Which operators carry a lower bound: 6 electrons in 5 orbitals of acrylic acid with its O4–C3–O5–H9 dihedral at 120°

Acrylic acid (C₃H₄O₂, SMILES C=CC(=O)O, with its heavy atoms numbered from the left), turned about its C3–O5 bond so that the dihedral O4–C3–O5–H9 is 120° (from 0°). Bond lengths in Å: C2–C3 1.48; C3–O5 1.34. We keep 6 electrons in 5 localized RHF/6-31G orbitals, and freeze the other 32. Filled in the mean field: 1 = σ(C3–O5), 2 = σ(C2–C3), 3 = sp(O5). Empty: 4 = σ*(C3–O5), 5 = σ*(C2–C3).

Let a_p and b_p remove an up and a down electron from orbital p, and E_pq = a_p†a_q + b_p†b_q. Then H = Σ h_pq E_pq + ½ Σ (pq|rs) (E_pq E_rs − δ_qr E_ps) is defined by these rounded integrals, with h_pq = h_qp and (pq|rs) = (qp|rs) = (rs|pq). Any others are set to zero. That can drop small repulsion integrals. With that and the rounding, this H is only a model of the active space. Energies are in millihartree.
h11 = −3865, h22 = −2908, h33 = −3332, h44 = −2516, h55 = −1832, h12 = −157, h13 = −275, h14 = 226, h15 = −15, h23 = 40, h24 = −111, h25 = 269, h34 = 122, h35 = 12, h45 = 134
(11|11) = 840, (11|22) = 406, (11|33) = 590, (11|44) = 715, (11|55) = 409, (22|22) = 722, (22|33) = 268, (22|44) = 443, (22|55) = 653, (33|33) = 878, (33|44) = 530, (33|55) = 272, (44|44) = 682, (44|55) = 448, (55|55) = 642
(12|12) = 11, (13|13) = 35, (14|14) = 179, (15|15) = 15, (23|23) = 2, (24|24) = 23, (25|25) = 153, (34|34) = 36, (35|35) = 4, (45|45) = 28
(11|12) = 17, (11|13) = 30, (11|14) = −85, (11|15) = 19, (11|23) = −10, (11|24) = 41, (11|25) = −92, (11|34) = −51, (11|35) = −2, (11|45) = −29, (22|12) = 8, (22|13) = −8, (22|14) = 85, (22|15) = −32, (22|23) = −7, (22|24) = −14, (22|25) = −17, (22|34) = −33, (22|35) = 15, (22|45) = −11, (33|13) = 32, (33|14) = −161, (33|15) = 23, (33|23) = 5, (33|24) = 29, (33|25) = −40, (33|34) = 18, (33|35) = −27, (33|45) = −27, (44|12) = 13, (44|13) = 13, (44|14) = −19, (44|15) = 15, (44|23) = −8, (44|24) = 25, (44|25) = −110, (44|34) = −43, (44|35) = −2, (44|45) = −10, (55|12) = 4, (55|13) = −7, (55|14) = 85, (55|15) = −26, (55|23) = −5, (55|24) = −13, (55|25) = −4, (55|34) = −32, (55|35) = 13, (55|45) = −6
(12|13) = −3, (12|14) = 12, (12|15) = −9, (12|23) = −3, (12|24) = 13, (12|25) = −15, (12|34) = −3, (12|35) = 2, (12|45) = −12, (13|14) = −24, (13|15) = 4, (13|25) = 3, (13|34) = −24, (14|15) = −16, (14|23) = −4, (14|24) = −8, (14|25) = −37, (14|34) = −12, (14|35) = 10, (14|45) = 18, (15|23) = 2, (15|24) = −9, (15|25) = −7, (15|35) = −4, (15|45) = 14, (23|24) = −3, (23|25) = 5, (23|34) = 4, (23|35) = −2, (23|45) = 3, (24|25) = −8, (24|34) = −2, (24|45) = −20, (25|34) = 12, (25|45) = −11, (34|35) = −5, (35|45) = −2

E₀ is the lowest energy of this finite-basis H for 6 electrons with total spin 0. ⟨H⟩ is linear in the moments γ_pq = ⟨E_pq⟩ and Γ(pq|rs) = ⟨E_pq E_rs⟩ − δ_qr γ_ps, the spin-free one- and two-electron reduced density matrices (RDMs). As H is real, we can take the state to be real, with γ_pq = γ_qp and Γ(pq|rs) = Γ(rs|pq) = Γ(qp|sr). Minimizing ⟨H⟩ over all values of the moments that meet a chosen set of necessary conditions is a semidefinite program, and gives a lower bound (the variational 2-RDM method, or bootstrap).

Our operators are the excitations E_pq, the triplet excitations M_pq = √6 b_p†a_q, the singlet pairs S_pq = b_q a_p + b_p a_q, the triplet pairs T_pq = √6 a_q a_p, the hole pairs S† and T†, and c_p = √2 a_p and c†. The square roots only clear fractions. Averaging a state over all directions of its spin leaves γ and Γ unchanged, so we always do so, for trial states too. Then γ and Γ determine the averages of our operators' products. Normal ordering gives
⟨M_pq†M_rs⟩ = 3δ_pr γ_qs − Γ(qp|rs) − 2Γ(qs|rp)
⟨S_pq†S_rs⟩ = Γ(pr|qs) + Γ(ps|qr)
⟨T_pq†T_rs⟩ = Γ(pr|qs) − Γ(ps|qr)
For holes, add 2δ_pq w_rs + 2δ_rs w_pq − δ_ps w_rq − δ_rq w_ps to each Γ(pq|rs), where w = δ − γ.

The N-representability conditions that we impose are:
- Sum rules, two for the number of electrons and one for the total spin: Σ γ_pp = 6, Σ_r Γ(pq|rr) = 5γ_pq and Σ_r Γ(pr|rq) = −γ_pq.
- Box bounds: 0 ≤ γ_pp ≤ 2, 0 ≤ Γ(pp|qq) ≤ 4, and any other γ is within ±1 and Γ within ±2.
- ⟨A†A⟩ ≥ 0 for each single operator A above.
- The square O†O has ⟨O†O⟩ ≥ 0 for every real combination O of the operators in a chosen basis, so that their moment matrix ⟨A†B⟩ is positive semidefinite. It has a block for each type of operator, and the constant 1 counts as type E. Complete blocks give the P (S, T), Q (S†, T†) and G (E, M) conditions.

This H is small enough to diagonalize, so we do that first. To make a trial state, we take the main kets of the exact lowest state, and optimize and round their amplitudes. This trial state, which we don't normalize, gives an upper bound. In its kets, pq creates the singlet pair a_p†b_q† + a_q†b_p†, and pp creates a_p†b_p†.
ψ = 1000|11 22 33⟩ − 76|22 33 44⟩ − 73|11 33 55⟩ − 17|11 22 44⟩ − 15|13 22 44⟩ + 9|14 25 33⟩ − 8|11 33 44⟩ − 8|12 33 44⟩ − 7|12 33 55⟩ + 7|22 33 45⟩ − 6|11 25 34⟩ + 6|33 44 55⟩ − 5|12 33 45⟩ − 5|22 33 55⟩ + 4|11 33 45⟩ + 4|14 22 33⟩ − 4|14 22 35⟩ + 3|11 22 45⟩ − 2|11 22 34⟩ − 2|13 22 55⟩ + |11 23 55⟩ + |13 44 55⟩ − |15 33 44⟩
Its energy is U ≈ −12838.662, and its correlation energy, counted from its first ket, is 29. The orbitals hold 1.99, 1.99, 2.00, 0.01 and 0.01 electrons. By the gap we mean U minus the lower bound, and by a gain or loss a rise or fall of the lower bound. We also use E₀ to judge our progress and decide when to stop.

We start with all 111 operators in the basis. The bound is then −12839.253, and the gap is 0.591. Adding the T1 and T2 conditions as well, ⟨O†O + OO†⟩ ≥ 0 for every cubic O, would leave 0.073. The question is which of our operators the bound needs, if we let the gap grow to a limit of about 4.3. Choices are made before rounding, and ties or very near ties are broken arbitrarily. Gains, losses and computed bounds follow from the rounded gaps, so a very small gain or loss shows as zero. Moments, matrix entries, weights and other diagnostics are each rounded from unrounded values, so they can disagree in the last digits, or show as zero when small. Numbers are computed in floating point unless they are called proved. Proved bounds are rounded outwards, and the windows between them come from the printed numbers, as do percentages. By the minimizer we mean the optimal moments, taken near their analytic centre if they aren't unique.

Leaving aside the smallest blocks:
block | operators | gap without it | gap with no other block
E | 26 | 23.47 | 31.1
M | 25 | 2.472 | 34.9
S | 15 | 1.232 | 3021
S† | 15 | 1.671 | 2298
T | 10 | 0.591 | 8308
T† | 10 | 0.725 | 7871

The dual solution is a certificate: it writes ⟨H⟩ as the bound plus nonnegative terms, such as weighted squares. A term's slack is its value in ψ, so the slacks add up to the gap and show where the bound, or ψ, falls short. In a tight certificate, an operator's square can therefore have a large weight only if the operator nearly annihilates ψ. A certificate's split into squares isn't unique, so squares that we quote in different places can come from different splits.

These are some of the certificate's main squares:
weight | operator | slack
546 | E14 + 0.21 E22 + 0.21 E55 − 0.58 + … | 0.04
525 | E25 − 0.1 E44 − 0.08 E15 + 0.23 + … | 0.05
316 | E22 + E55 − 0.3 E21 − 1.87 + … | 0.19
119 | S33† + 0.28 S11† − 0.12 S14† − 0.09 S35† + … | 0.01
113 | M14 + 0.73 M34 + 0.19 M44 − 0.19 M25 + … | 0.02
90 | S22† + 0.17 S11† − 0.15 S25† − 0.14 S12† + … | 0.02
79 | S44 + 0.25 S55 − 0.23 S45 + 0.19 S14 + … | 0.03
75 | M25 − 0.42 M22 − 0.39 M55 + 0.24 M34 + … | 0.03
The sum E22 + E55 counts the electrons in σ(C2–C3) and σ*(C2–C3) together, and that number fluctuates much less than its parts: its variance is 0.00082 in ψ, against 0.022 for E22 alone.
Since E25 puts an electron into the nearly full σ(C2–C3), it nearly annihilates ψ, and its square averages to only 0.012 there.
The sum E22 + E55 counts the electrons in σ(C2–C3) and σ*(C2–C3) together, and that number fluctuates much less than its parts: its variance is 0.00082 in ψ, against 0.023 for E55 alone.

We first remove the whole of blocks T, c and c†, which leaves a gap of 0.591. We then try removing each operator in turn, and drop E33, M23, M33, M35, M45, M53, S15, S23, S24, S35, T12†, T23† and T35†, which add little. That leaves a gap of 0.613. From here we remove one operator at a time. Removing an operator is like adding an infinite ε to its diagonal entry in the moment matrix. As ε grows, the bound falls at the rate Z, the operator's diagonal entry in the certificate's Gram matrix. But Z shrinks as other operators take over, at first over the range r = −Z/(dZ/dε). So Zr is a rough guide to the loss. It is usually too low, and far too low if the others can't take over fully. One extra solve gives Z and r for every operator, from the interior-point solver's Hessian on the central path at a barrier weight of gap/200. The first time, we try every removal by solving again. After that we try the four with the least Zr, five at random, and those that lost least when last tried. We take the one that loses least, and the tables show it with a random sample of the others that we tried.

Next we remove these, with the gap after each: M32 → 0.616; M11 → 0.619; M12 → 0.624; M24 → 0.632; S24† → 0.639.

With 73 operators left, the gap is 0.639. We try 11 removals, and show 5.
operator | Z | r | Zr | loss
M13 | 1.7 | 0.0055 | 0.009 | 0.014
M22 | 68 | 0.0016 | 0.11 | 0.143
M51 | 0.0050 | 3.0 | 0.015 | 0.019
S34 | 0.68 | 0.0090 | 0.006 | 0.011
T25† | 32 | 0.00080 | 0.026 | 0.162
We remove S34, which takes a singlet pair from sp(O5) and σ*(C3–O5).
The new minimizer has Γ(35|45) = 0.0013 (0.0000 in ψ; coefficient −4 in ⟨H⟩, counting every term with this moment) and Γ(15|45) = −0.0005 (0.0000 in ψ; coefficient 28 in ⟨H⟩). For A = S55, B = S14, C = S34 and D = S22,
⟨A†A⟩ = 2Γ(55|55) = 0.02258
⟨A†B⟩ = 2Γ(15|45) = −0.00095, ⟨B†B⟩ = Γ(11|44) + Γ(14|41) = 0.0027
⟨A†C⟩ = 2Γ(35|45) = 0.00265, ⟨B†C⟩ = Γ(13|44) + Γ(14|43) = 0.0028, ⟨C†C⟩ = Γ(33|44) + Γ(34|43) = 0.0138
⟨A†D⟩ = 2Γ(25|25) = −0.2948, ⟨B†D⟩ = 2Γ(12|42) = 0.0003, ⟨C†D⟩ = 2Γ(23|24) = 0.000, ⟨D†D⟩ = 2Γ(22|22) = 3.975
So O = A + 0.5B − 0.3C + 0.07D has ⟨O†O⟩ = −0.00066, against 0.0016 in ψ.

With 72 operators left, the gap is 0.650. We try 12 removals, and show 8.
operator | Z | r | Zr | loss
E32 | 32 | 0.00073 | 0.023 | 0.054
E35 | 22 | 0.00095 | 0.021 | 0.189
M13 | 1.7 | 0.0057 | 0.010 | 0.014
M15 | 2.4 | 0.0041 | 0.010 | 0.016
M22 | 68 | 0.0016 | 0.11 | 0.142
S45 | 12 | 0.0024 | 0.029 | 0.135
S35† | 15 | 0.00069 | 0.010 | 0.029
T45† | 0.0032 | 3.1 | 0.010 | 0.011
We remove T45†, which puts a triplet pair into σ*(C3–O5) and σ*(C2–C3).
The new minimizer has this moment matrix. For A = T13† and B = T45†,
⟨A†A⟩ = 6 − 3γ11 − 3γ33 + Γ(11|33) − Γ(13|31) = 0.00004
⟨A†B⟩ = Γ(14|35) − Γ(15|34) = −0.030, ⟨B†B⟩ = 6 − 3γ44 − 3γ55 + Γ(44|55) − Γ(45|54) = 5.92
So O = A + 0.005B has ⟨O†O⟩ = −0.00011, against 0.000006 in ψ.

Next we remove T13†, which leaves a gap of 0.662.

With 70 operators left, the gap is 0.662. We try 11 removals, and show 7.
operator | Z | r | Zr | loss
E13 | 3.4 | 0.0028 | 0.010 | 0.014
E43 | 0.34 | 1.7 | 0.58 | 1.171
M13 | 1.3 | 0.0066 | 0.009 | 0.012
M15 | 2.3 | 0.0042 | 0.010 | 0.017
S15† | 2.4 | 0.0053 | 0.013 | 0.011
S35† | 15 | 0.00060 | 0.009 | 0.024
S44† | 0.44 | 0.18 | 0.079 | 0.760
We remove S15†, which puts a singlet pair into σ(C3–O5) and σ*(C2–C3).
The new minimizer has γ44 = 0.0150 (0.0143 in ψ) and Γ(33|45) = −0.0016 (−0.0025 in ψ; coefficient −54 in ⟨H⟩). For A = S34†, B = S14†, C = S35† and D = S15†,
⟨A†A⟩ = 2 − γ33 − γ44 + Γ(33|44) + Γ(34|43) = 0.00043
⟨A†B⟩ = −γ13 + Γ(13|44) + Γ(14|43) = −0.00061, ⟨B†B⟩ = 2 − γ11 − γ44 + Γ(11|44) + Γ(14|41) = 0.0013
⟨A†C⟩ = −γ45 + Γ(33|45) + Γ(34|53) = 0.00005, ⟨B†C⟩ = Γ(13|45) + Γ(15|43) = −0.00053, ⟨C†C⟩ = 2 − γ33 − γ55 + Γ(33|55) + Γ(35|53) = 0.0011
⟨A†D⟩ = Γ(13|54) + Γ(14|53) = 0.00137, ⟨B†D⟩ = −γ45 + Γ(11|45) + Γ(14|51) = 0.0009, ⟨C†D⟩ = −γ13 + Γ(13|55) + Γ(15|53) = −0.0027, ⟨D†D⟩ = 2 − γ11 − γ55 + Γ(11|55) + Γ(15|51) = 0.0114
So O = A + 0.4B − 0.4C − 0.2D has ⟨O†O⟩ = −0.00021, against 0.000091 in ψ.

Next we remove these, with the gap after each: S12 → 0.688; S34† → 0.708.

With 67 operators left, the gap is 0.708. We try 14 removals, and show 5.
operator | Z | r | Zr | loss
E43 | 0.34 | 1.7 | 0.58 | 1.202
M15 | 2.6 | 0.0043 | 0.011 | 0.030
S14 | 5.7 | 0.0027 | 0.015 | 0.040
S23† | 26 | 0.0010 | 0.026 | 0.022
S35† | 12 | 0.0014 | 0.017 | 0.041
We remove S23†, which puts a singlet pair into σ(C2–C3) and sp(O5). That makes E11 matter more: its loss rises from 0.177 to 45.7.
The new minimizer has Γ(22|35) = −0.004 (0.000 in ψ; coefficient 30 in ⟨H⟩). For A = S23†, B = S25† and C = S12†,
⟨A†A⟩ = 2 − γ22 − γ33 + Γ(22|33) + Γ(23|32) = 0
⟨A†B⟩ = −γ35 + Γ(22|35) + Γ(23|52) = −0.0012, ⟨B†B⟩ = 2 − γ22 − γ55 + Γ(22|55) + Γ(25|52) = 0.0015
⟨A†C⟩ = −γ13 + Γ(12|23) + Γ(13|22) = −0.0010, ⟨B†C⟩ = −γ15 + Γ(12|25) + Γ(15|22) = −0.0001, ⟨C†C⟩ = 2 − γ11 − γ22 + Γ(11|22) + Γ(12|21) = 0.002
So O = A + 0.5B + 0.3C has ⟨O†O⟩ = −0.0013, against 0.00043 in ψ.

Next we remove these, with the gap after each: M13 → 0.754; M31 → 0.764; M51 → 0.799.

With 63 operators left, the gap is 0.799. We try 10 removals, and show 6.
operator | Z | r | Zr | loss
E13 | 8.9 | 0.0035 | 0.031 | 0.173
E43 | 0.35 | 1.7 | 0.60 | 1.208
M15 | 2.2 | 0.0069 | 0.015 | 0.041
S14 | 6.0 | 0.0027 | 0.016 | 0.038
S25 | 11 | 0.0016 | 0.018 | 0.066
S35† | 5.4 | 0.0017 | 0.009 | 0.035
We remove S35†, which puts a singlet pair into sp(O5) and σ*(C2–C3).
The new minimizer has γ35 = −0.0006 (−0.0001 in ψ; coefficient 24 in ⟨H⟩) and Γ(33|35) = 0.0004 (−0.0001 in ψ; coefficient −54 in ⟨H⟩). For A = S33†, B = S35† and C = S11†,
⟨A†A⟩ = 4 − 4γ33 + 2Γ(33|33) = 0.0016
⟨A†B⟩ = −2γ35 + 2Γ(33|35) = 0.0021, ⟨B†B⟩ = 2 − γ33 − γ55 + Γ(33|55) + Γ(35|53) = 0.0014
⟨A†C⟩ = 2Γ(13|13) = 0.0063, ⟨B†C⟩ = 2Γ(13|15) = −0.0005, ⟨C†C⟩ = 4 − 4γ11 + 2Γ(11|11) = 0.025
So O = A − 0.8B − 0.3C has ⟨O†O⟩ = −0.0026, against 0.00094 in ψ.

With 62 operators left, the gap is 0.834. We try 10 removals, and show 5.
operator | Z | r | Zr | loss
M15 | 1.9 | 0.0064 | 0.012 | 0.037
M41 | 0.65 | 0.40 | 0.26 | 1.035
S11 | 0.37 | 0.28 | 0.10 | 0.354
S22† | 117 | 0.0020 | 0.23 | 0.754
S25† | 15 | 0.0022 | 0.033 | 0.042
We remove M15, which moves an electron from σ*(C2–C3) to σ(C3–O5) and flips its spin.
The new minimizer has Γ(11|45) = −0.0025 (−0.0010 in ψ; coefficient −58 in ⟨H⟩) and Γ(14|14) = −0.1542 (−0.1509 in ψ; coefficient 179 in ⟨H⟩). For A = M14, B = M15, C = M41 and D = M43,
⟨A†A⟩ = 3γ44 − 2Γ(11|44) − Γ(14|41) = 0.0383
⟨A†B⟩ = 3γ45 − 2Γ(11|45) − Γ(14|51) = 0.0009, ⟨B†B⟩ = 3γ55 − 2Γ(11|55) − Γ(15|51) = 0.0071
⟨A†C⟩ = −3Γ(14|14) = 0.463, ⟨B†C⟩ = −3Γ(14|15) = −0.044, ⟨C†C⟩ = 3γ11 − 2Γ(11|44) − Γ(14|41) = 5.95
⟨A†D⟩ = −3Γ(14|34) = −0.091, ⟨B†D⟩ = −2Γ(14|35) − Γ(15|34) = 0.038, ⟨C†D⟩ = 3γ13 − 2Γ(13|44) − Γ(14|43) = 0.00, ⟨D†D⟩ = 3γ33 − 2Γ(33|44) − Γ(34|43) = 5.95
So O = A − 0.6B − 0.08C + 0.02D has ⟨O†O⟩ = −0.0026, against 0.00075 in ψ.

Next we remove M34, which leaves a gap of 0.920.

With 60 operators left, the gap is 0.920. We try 12 removals, and show 7.
operator | Z | r | Zr | loss
E35 | 82 | 0.0017 | 0.14 | 12.68
M21 | 1.5 | 0.026 | 0.039 | 0.055
M54 | 1.1 | 0.031 | 0.034 | 0.054
S25 | 11 | 0.0015 | 0.017 | 0.052
S44 | 62 | 0.0027 | 0.17 | 0.780
S25† | 17 | 0.0023 | 0.039 | 0.063
S33† | 178 | 0.0063 | 1.1 | 0.671
We remove S25, which takes a singlet pair from σ(C2–C3) and σ*(C2–C3).
The new minimizer has Γ(24|54) = 0.0022 (0.0000 in ψ; coefficient −40 in ⟨H⟩). For A = S25, B = S44 and C = S11,
⟨A†A⟩ = Γ(22|55) + Γ(25|52) = 0.0016
⟨A†B⟩ = 2Γ(24|54) = 0.0044, ⟨B†B⟩ = 2Γ(44|44) = 0.0285
⟨A†C⟩ = 2Γ(12|15) = 0, ⟨B†C⟩ = 2Γ(14|14) = −0.308, ⟨C†C⟩ = 2Γ(11|11) = 3.97
So O = A − 0.7B − 0.06C has ⟨O†O⟩ = −0.0022, against 0.0037 in ψ.

Next we remove these, with the gap after each: M42 → 1.018; M21 → 1.074.

With 57 operators left, the gap is 1.074. We try 13 removals, and show 8.
operator | Z | r | Zr | loss
E54 | 25 | 0.020 | 0.50 | 0.849
M43 | 0.019 | 2.7 | 0.051 | 0.074
M54 | 0.92 | 0.029 | 0.027 | 0.044
S13 | 0.081 | 0.87 | 0.070 | 0.118
S12† | 8.7 | 0.0039 | 0.034 | 0.128
S13† | 142 | 0.0013 | 0.18 | 0.257
S33† | 174 | 0.0056 | 1.0 | 0.660
S45† | 0.040 | 1.2 | 0.048 | 0.075
We remove M54, which moves an electron from σ*(C3–O5) to σ*(C2–C3) and flips its spin.
The new minimizer has Γ(55|55) = 0.0118 (0.0109 in ψ). For A = M55, B = M22 and C = M54,
⟨A†A⟩ = 3γ55 − 3Γ(55|55) = 0.00223
⟨A†B⟩ = −Γ(22|55) − 2Γ(25|52) = −0.00214, ⟨B†B⟩ = 3γ22 − 3Γ(22|22) = 0.0021
⟨A†C⟩ = 3γ45 − 3Γ(45|55) = −0.0050, ⟨B†C⟩ = −Γ(22|45) − 2Γ(24|52) = −0.0001, ⟨C†C⟩ = 3γ44 − 2Γ(44|55) − Γ(45|54) = 0.036
So O = A + 0.9B + 0.1C has ⟨O†O⟩ = −0.00058, against 0.0015 in ψ.

Next we remove these, with the gap after each: M44 → 1.171; M43 → 1.244; S14 → 1.316; S25† → 1.365.

With 52 operators left, the gap is 1.365. We try 10 removals, and show 8.
operator | Z | r | Zr | loss
E23 | 2.5 | 0.014 | 0.035 | 0.614
M14 | 26 | 0.0024 | 0.062 | 1.059
M22 | 105 | 0.0045 | 0.47 | 0.384
S33 | 0.038 | 2.2 | 0.084 | 0.137
S55† | 0.69 | 0.35 | 0.24 | 0.423
T15† | 6.9 | 0.024 | 0.17 | 0.262
T25† | 67 | 0.0016 | 0.11 | 0.654
T34† | 49 | 0.0012 | 0.059 | 0.148
We remove S33, which takes a singlet pair from sp(O5).
The new minimizer has Γ(14|14) = −0.157 (−0.151 in ψ; coefficient 179 in ⟨H⟩) and Γ(34|34) = −0.046 (−0.034 in ψ; coefficient 36 in ⟨H⟩). For A = S44, B = S11, C = S13 and D = S33,
⟨A†A⟩ = 2Γ(44|44) = 0.02778
⟨A†B⟩ = 2Γ(14|14) = −0.3131, ⟨B†B⟩ = 2Γ(11|11) = 3.97
⟨A†C⟩ = 2Γ(14|34) = 0.063, ⟨B†C⟩ = 2Γ(11|13) = 0.00, ⟨C†C⟩ = Γ(11|33) + Γ(13|31) = 1.99
⟨A†D⟩ = 2Γ(34|34) = −0.091, ⟨B†D⟩ = 2Γ(13|13) = 0.01, ⟨C†D⟩ = 2Γ(13|33) = 0.01, ⟨D†D⟩ = 2Γ(33|33) = 3.99
So O = A + 0.08B − 0.03C + 0.02D has ⟨O†O⟩ = −0.00092, against 0.00090 in ψ.

With 51 operators left, the gap is 1.502. We try 11 removals, and show 6.
operator | Z | r | Zr | loss
E13 | 23 | 0.0045 | 0.10 | 0.365
E23 | 2.7 | 0.013 | 0.035 | 0.572
S11 | 0.34 | 0.64 | 0.22 | 0.331
S55 | 35 | 0.0021 | 0.074 | 0.426
S14† | 19 | 0.0044 | 0.084 | 0.248
T34† | 50 | 0.0010 | 0.050 | 0.113
We remove T34†, which puts a triplet pair into sp(O5) and σ*(C3–O5).
The new minimizer has γ44 = 0.0157 (0.0143 in ψ) and γ13 = 0.0042 (0.0032 in ψ; coefficient −550 in ⟨H⟩). For A = T14† and B = T34†,
⟨A†A⟩ = 6 − 3γ11 − 3γ44 + Γ(11|44) − Γ(14|41) = 0.0004
⟨A†B⟩ = −3γ13 + Γ(13|44) − Γ(14|43) = −0.0021, ⟨B†B⟩ = 6 − 3γ33 − 3γ44 + Γ(33|44) − Γ(34|43) = 0.0009
So O = A + 0.9B has ⟨O†O⟩ = −0.0027, against 0.00056 in ψ.

Next we remove these, with the gap after each: S13 → 1.729; T24† → 1.892.

With 48 operators left, the gap is 1.892. We try 11 removals, and show 5.
operator | Z | r | Zr | loss
E41 | 4.3 | 1.8 | 7.7 | 10.48
E53 | 0.12 | 3.5 | 0.42 | 0.684
S45 | 4.0 | 0.012 | 0.048 | 0.132
S12† | 7.1 | 0.0067 | 0.048 | 0.078
S13† | 110 | 0.0022 | 0.24 | 0.238
We remove S12†, which puts a singlet pair into σ(C3–O5) and σ(C2–C3).
The new minimizer has Γ(11|24) = −0.005 (0.000 in ψ; coefficient 82 in ⟨H⟩) and γ24 = 0.0018 (0.0001 in ψ; coefficient −222 in ⟨H⟩). For A = S14† and B = S12†,
⟨A†A⟩ = 2 − γ11 − γ44 + Γ(11|44) + Γ(14|41) = 0.002
⟨A†B⟩ = −γ24 + Γ(11|24) + Γ(12|41) = −0.0087, ⟨B†B⟩ = 2 − γ11 − γ22 + Γ(11|22) + Γ(12|21) = 0.006
So O = A + 0.8B has ⟨O†O⟩ = −0.0081, against 0.0020 in ψ.

Next we remove these, with the gap after each: S45 → 2.150; T15† → 2.215; S11 → 2.321; S22 → 2.450; S44 → 2.450; S55 → 2.450; S13† → 2.674.

With 40 operators left, the gap is 2.674. We try 9 removals.
operator | Z | r | Zr | loss
E22 | 374 | 0.0080 | 3.0 | 1007
E23 | 3.3 | 0.014 | 0.046 | 0.55
E35 | 92 | 0.0057 | 0.52 | 42.3
E53 | 0.17 | 3.6 | 0.61 | 1.11
E54 | 26 | 0.034 | 0.88 | 47.2
E55 | 381 | 0.010 | 3.8 | 1013
S14† | 12 | 0.0068 | 0.082 | 0.291
T14† | 78 | 0.00075 | 0.059 | 0.294
T25† | 29 | 0.0014 | 0.041 | 0.294
We remove S14†, which puts a singlet pair into σ(C3–O5) and σ*(C3–O5). That makes the constant matter more: its loss rises from 103.0 to 263.3.

With 39 operators left, the gap is 2.965. We try 10 removals, and show 6.
operator | Z | r | Zr | loss
E13 | 27 | 0.0029 | 0.078 | 3.52
E15 | 124 | 0.011 | 1.4 | 25.23
E23 | 4.1 | 0.014 | 0.057 | 0.54
M22 | 108 | 0.0050 | 0.54 | 0.45
S55† | 1.1 | 0.67 | 0.74 | 1.90
T14† | 74 | 0.00078 | 0.058 | 0.22
We remove T14†, which puts a triplet pair into σ(C3–O5) and σ*(C3–O5).

Next we remove T25†, which leaves a gap of 3.19.

With 37 operators left, the gap is 3.19. We try 12 removals, and show 6.
operator | Z | r | Zr | loss
E13 | 33 | 0.0033 | 0.11 | 3.47
E22 | 424 | 0.0075 | 3.2 | 1012
E31 | 237 | 0.0074 | 1.8 | 6.99
E55 | 416 | 0.0092 | 3.8 | 1021
M22 | 129 | 0.0065 | 0.84 | 0.47
M25 | 42 | 0.0045 | 0.19 | 1.13
We remove M22, which flips the spin in σ(C2–C3). That makes M25 matter more: its loss rises from 1.13 to 2.08.

Next we remove M55, which leaves a gap of 3.72.

With 35 operators left, the gap is 3.72. We try 12 removals, and show 8.
operator | Z | r | Zr | loss
E11 | 103 | 0.0024 | 0.25 | 277.4
E13 | 32 | 0.0038 | 0.12 | 3.73
E23 | 6.3 | 0.011 | 0.069 | 0.45
E43 | 0.50 | 2.3 | 1.2 | 2.22
M14 | 85 | 0.021 | 1.8 | 1.93
M52 | 0.62 | 1.5 | 0.93 | 1.20
S44† | 1.1 | 1.1 | 1.2 | 3.78
S45† | 0.15 | 2.0 | 0.30 | 0.53
We remove E23, which moves an electron from sp(O5) to σ(C2–C3). That makes E25 matter more: its loss rises from 63.4 to 83.2.

Every removal that we try now would take the gap past our limit, so we stop. A check of all the removals shows that the cheapest, of S45†, would raise it to 4.66. We end with these 34 operators, for which the bound is −12842.83 and the gap is 4.17:
Block E: all but E23 and E33
Block M: M14, M25, M41, M52
Block S†: S11†, S22†, S33†, S44†, S45†, S55†

Losses don't add. Two operators that can stand in for each other lose more together than the sum, and two that need each other lose less. We try a random 40 of the 429 pairs that share an orbital or a block. These are the three that lose most relative to the sum, the two that lose least, and three more at random:
A | B | without A | without B | without both
E13 | S11† | 5.36 | 1.66 | 78.1
E14 | E41 | 228.9 | 27.1 | 2175
E15 | E51 | 58.8 | 8.79 | 612
E21 | E43 | 16.93 | 18.34 | 47.4
E22 | E52 | 1455 | 9.05 | 1624
E22 | E55 | 1455 | 1445 | 2111
E35 | E45 | 42.3 | 63.2 | 117.8
E42 | M52 | 1.10 | 1.17 | 2.11

The sum-of-squares certificate for the conditions that we chose, rounded to rational numbers and verified in exact arithmetic, proves E₀ ≥ −12842.84. These are some of its main squares:
weight | operator | slack
608 | E14 + 0.37 E55 + 0.37 E22 − 1.06 + … | 0.35
402 | E25 − 0.11 E44 + 0.11 E55 − 0.09 E11 + … | 0.21
281 | E22 + 0.96 E55 + 0.37 E12 − 2.17 + … | 0.46
141 | S22† + 0.14 S11† + 0.08 S55† + 0.03 S44† + … | 0.20
96 | M14 − 0.24 M25 − 0.08 M41 + 0.03 M52 | 0.19
73 | M25 − 0.08 M52 + … | 0.05
Since E14 puts an electron into the nearly full σ(C3–O5), it nearly annihilates ψ, and its square averages to only 0.013 there.

With the trial state, we have proved −12842.84 ≤ E₀ ≤ −12838.66, a window of 4.18, or 14% of ψ's correlation energy. Our earlier diagonalization gave E₀ ≈ −12838.73, so the lower bound is off by 4.11 and the upper by 0.07.